Saturation field of competing exchange on a five-coordinated trigonal net, J = (−1, 1, 1)

Spins 1/2 sit on an infinite five-coordinated trigonal net. Its 3D cell has six sites (A1 to A6), and A6(0,1,0) is A6 shifted by (0,1,0) cells. Each cell's 15 bonds form three symmetry classes:
class 1, J₁ = −1: A1–A3, A2–A6(0,1,0), A4–A5 (making dimers)
class 2, J₂ = 1: A1–A3(1,0,0), A1–A3(0,−1,0), A2–A6, A2–A6(−1,0,0), A4–A5(−1,0,0), A4–A5(−1,−1,0) (making chains)
class 3, J₃ = 1: A1–A2, A1–A2(0,−1,0), A3–A4, A3–A4(−1,0,0), A5–A6(0,0,1), A5–A6(1,1,1) (making chains)
H = Σ J Sᵢ·Sⱼ − h Σ Sᶻᵢ counts each bond once, with ħ = 1. Bound h*, the least h at which the fully polarized state is a ground state.

Bounds are rounded outwards (lower ones down, upper ones up), and a tiny safety margin can shift even round values. Gaps and percentages come from the printed bounds.

Let p₁, p₂, p₃ average the singlet projector Π = 1/4 − S·S by class, and n average ν = 1/2 − Sᶻ. A cell's energy exceeds the polarized state's by 3p₁ − 6p₂ − 6p₃ + 6hn. Since 0 ≤ Πᵢⱼ ≤ νᵢ + νⱼ, and the antiferromagnetic couplings sum to 4 at A1, h* ≤ 4.

Give a magnon, or one flipped spin, the amplitudes u = 0, −1, 0, 0, 0, 1 on A1, A2, A3, A4, A5, A6, changing sign with each step along the second axis. A bond's Π is then (Δu)²/2, and by class Σ(Δu)² is 0, 2 × 2² = 8 and 4 × 1² = 4. So h* ≥ (8 + 4)/(2 × 2) = 3.

Each of these optimized states lies below the polarized one for h under its entry, by interval arithmetic.
state | h* ≥
one magnon, with Bloch phases (0°, 90°, 63°) per cell | 3.064
24 unentangled spins, repeated by (2,4,0) (1,0,0) (0,1,−1), with n = 0.06 | 2.857
one 16-site and one 8-site cluster, repeated by (2,0,0) (1,0,−1) (0,2,0), with n = 0.11 | 2.844
one 16-site and one 8-site cluster joined by six 4-site gates, repeated by (2,0,0) (0,2,0) (0,0,1), with n = 0.15 | 2.881
A search for compact bound states of two, three or four magnons found none that beats one magnon.

Spread the coefficients of 3p₁ − 6p₂ − 6p₃ + 6hn over a cluster to make an operator W, perhaps with added terms whose weights cancel over equivalent places. If W ≥ 0, then summing its symmetry copies shows that no state lies below the polarized one, so h* ≤ h. Here are six of 50 clusters tried with tuned weights, each the best trade-off of bound and simplicity in its size range, except V, picked as a weaker contrast:
I, a class-1 bond with four of its eight neighbours: A1, A3, A2, A4, A1(0,1,0), A3(1,0,0)
II, a class-1 bond with four of its eight neighbours and two further sites: A1, A3, A2, A4, A1(0,1,0), A3(1,0,0), A5, A6(0,1,0)
III, a hexagon with four of its 16 neighbours: A1, A2, A6, A2(1,0,0), A1(1,1,0), A3(1,0,0), A1(1,0,0), A2(0,−1,0), A4, A5(0,0,−1)
IV, a hexagon with six of its 18 neighbours: A1, A3(1,0,0), A4(1,0,0), A5(0,−1,0), A4(0,−1,0), A3(0,−1,0), A3(1,−1,0), A1(1,0,0), A1(0,−1,0), A2(0,−1,0), A3(2,0,0), A4(1,−1,0)
V, a hexagon with six of its 16 neighbours: A1, A2, A6(−1,0,0), A2(−1,−1,0), A1(−1,0,0), A3, A1(0,1,0), A2(−1,0,0), A2(0,−1,0), A1(−1,−1,0), A3(0,−1,0), A6(−1,−1,0)
VI, a hexagon with seven of its 17 neighbours: A1, A2, A1(0,1,0), A3(1,1,0), A1(1,1,0), A3(1,0,0), A3, A4, A2(1,0,0), A6, A1(1,0,0), A2(0,−1,0), A2(1,1,0)
The table has the best h at which a search by Newton's method certified each, to 0.001, with the number of free weights in brackets.
cluster | sites | equal weights | tuned weights | added pair terms | added three-site terms | gap relative to 3.064 | seconds
I | 6 | 3.751 | 3.338 (3) | 3.338 (5) | none free | 8.9% | 1
II | 8 | 5.051 | 3.338 (5) | 3.338 (11) | 3.338 (15) | 8.9% | 2
III | 10 | 4.692 | 3.338 (7) | 3.241 (21) | 3.238 (37) | 5.7% | 10
IV | 12 | 4.365 | 3.288 (25) | not run | not run | 7.3% | 4
V | 12 | 4.042 | 3.331 (10) | 3.222 (36) | not run | 5.2% | 10
VI | 13 | 4.384 | 3.295 (27) | not run | not run | 7.5% | 12

At h = 3.34, number the sites of I from 1 to 6 and share out these weights evenly:
Π, class 1, total 3: 3 over 1–2
Π, class 2, total −6: −6 over 1–6, 2–5
Π, class 3, total −6: −3 over 1–3, 2–4; −3 over 3–5, 4–6
ν, total 20.04: 7 over 1, 2; 4.84 over 3, 4; 8.2 over 5, 6
With 1 to 6 flipped spins, W's lowest levels are 0.00070, 0.034, 2.0, 5.2, 12, 20. Interval Cholesky factorization proves W ≥ 0.00069 outside the polarized state, where it vanishes, so h* ≤ 3.34. The table's 3.338 comes from a separate certificate at that h, with the weights tuned to seven decimals.

The best upper bound is the table's entry for V with added pair terms, whose certificate isn't printed. So 3.064 ≤ h* ≤ 3.222. Cluster V closes 83% of the distance from 4 to 3.064. No state tried beats the single magnon's 3.064, but the bounds leave room for one.